The Ising ferromagnet in a field on the stacked triangular lattice, from its Lee–Yang zeros

The infinite stacked triangular lattice has a site at each integer (r₁,r₂,r₃). Bonds join sites that differ by (1,0,0), (0,1,0), (0,0,1) or (1,−1,0). Relative to all spins up, each bond of unlike spins has weight u = e^(−2βJ) = 3/4, and each down spin z = e^(−2βh) = 1/2. Bound p = lim (ln Z)/N per site.

Bounds are rounded outwards (lower ones down, upper ones up), and the table's gaps come from the printed numbers.

By Lee and Yang all zeros lie at z = e^(iθ), so p is the mean of g(x) = ½ ln(1/4 + (1/2)x) over x = 2 − 2cos θ in [0, 4], and g's derivatives alternate in sign. The cluster expansion p = Σ bₖzᵏ gives cₖ = ⟨cos kθ⟩ = −k bₖ, and then ⟨x⟩ = 2 − 2c₁, ⟨x²⟩ = 6 − 8c₁ + 2c₂, and so on.

A cell has one site of coordination 8, four bonds, two triangles and six four-rings. Expanding the density of down spins on Weitz's tree of self-avoiding walks gives:
b₁ = u⁸, so c₁ ≈ −0.1001
b₂ = 4u¹⁴ − (9/2)u¹⁶, so c₂ ≈ −0.05234
b₃ = 2u¹⁸ + 22u²⁰ − 58u²² + (103/3)u²⁴, so c₃ ≈ −0.03609
b₄ = 3u²² + 27u²⁴ + 102u²⁶ − 612u²⁸ + 807u³⁰ − (1309/4)u³², so c₄ ≈ −0.02783
b₅ = 6u²⁶ + 57u²⁸ + 216u³⁰ + 89u³² − 5448u³⁴ + 12957u³⁶ − 11406u³⁸ + (17646/5)u⁴⁰, so c₅ ≈ −0.02277
b₆ = 16u³⁰ + 138u³² + 603u³⁴ + 698u³⁶ − 5399u³⁸ − 37894u⁴⁰ + (501847/3)u⁴² − 248646u⁴⁴ + 164379u⁴⁶ − (82355/2)u⁴⁸, so c₆ ≈ −0.01938

For k = 0, 1, …, the moments mₖ = ⟨xᵏ⟩ begin 1, 72097/32768, then about 6.69622, 22.4475, 78.8034, 284.223. The means of (4 − x)xᵏ begin 58975/32768, then about 2.10468, 4.33740, 10.9865, 30.9906. These means, and the rules and series below, use the unrounded cₖ.

A Gauss, Radau or Lobatto rule replaces the spectrum by a few weighted nodes with the same moments up to order K, fixing none, one or both ends of x's range as nodes. The others are the roots of a polynomial that is orthogonal under the weight which vanishes at those ends. The rule integrates a Hermite interpolant of g, whose remainder has one sign, so rules with a node at 0 give lower bounds and the others upper bounds.
K = 1: Lobatto gives 0.4499 g(0) + 0.5501 g(4) ≈ −0.312 + 0.223, so p ≥ −0.089.
   Gauss gives g(2.200), so p ≤ 0.151.
K = 2: Radau gives 0.27706 g(0) + 0.7229 g(3.043) ≈ −0.1920 + 0.2067, so p ≥ 0.014.
   Radau gives 0.63583 g(1.1694) + 0.3642 g(4) ≈ −0.057 + 0.148, so p ≤ 0.091.
K = 3: Lobatto gives 0.1946 g(0) + 0.5267 g(2.061) + 0.2787 g(4) ≈ −0.135 + 0.065 + 0.113, so p ≥ 0.043.
   Gauss, from the roots of x² − 4.15813x + 2.45261, gives 0.4557 g(0.7116) + 0.5443 g(3.447) ≈ −0.114 + 0.185, so p ≤ 0.071.
K = 4: Radau, from the roots of x² − 5.0706x + 5.2296, gives 0.1471 g(0) + 0.40912 g(1.4407) + 0.4438 g(3.630) ≈ −0.1020 − 0.0062 + 0.1609, so p ≥ 0.052.
   Radau, from the roots of x² − 3.1524x + 1.2764, gives 0.3500 g(0.4771) + 0.4279 g(2.675) + 0.2221 g(4) ≈ −0.125 + 0.099 + 0.090, so p ≤ 0.064.

Gaps are relative to the last row's midpoint, p ≈ 0.0587.
K | p ≥ | p ≤ | gap/p
5 | 0.0563 | 0.0608 | 7.7%
6 | 0.0577 | 0.0597 | 3.4%
These rules and 6 exact moments took 1 s. Up to K = 1 the lower rules don't beat the trivial p ≥ 0. The cluster expansion begins with about 0.05006 + 0.006543 + 0.001504 + 0.0004349 ≈ 0.05854. Over a range of z, until the bounds grow wide, K = 6 gives:
z | p ≥ | p ≤
1/10 | 0.010285 | 0.010286
1/4 | 0.026875 | 0.026893
1/2 | 0.0577 | 0.0597

The magnetization is M = ⟨(3/4)/(1/4 + (1/2)x)⟩. That function's derivatives have the opposite signs, so the K = 6 rules swap sides and give 0.847 ≤ M ≤ 0.873. Using only |cₖ| ≤ 1 beyond order 6 would leave a gap of 0.0040 in p, 2.0 times the one in the row K = 6.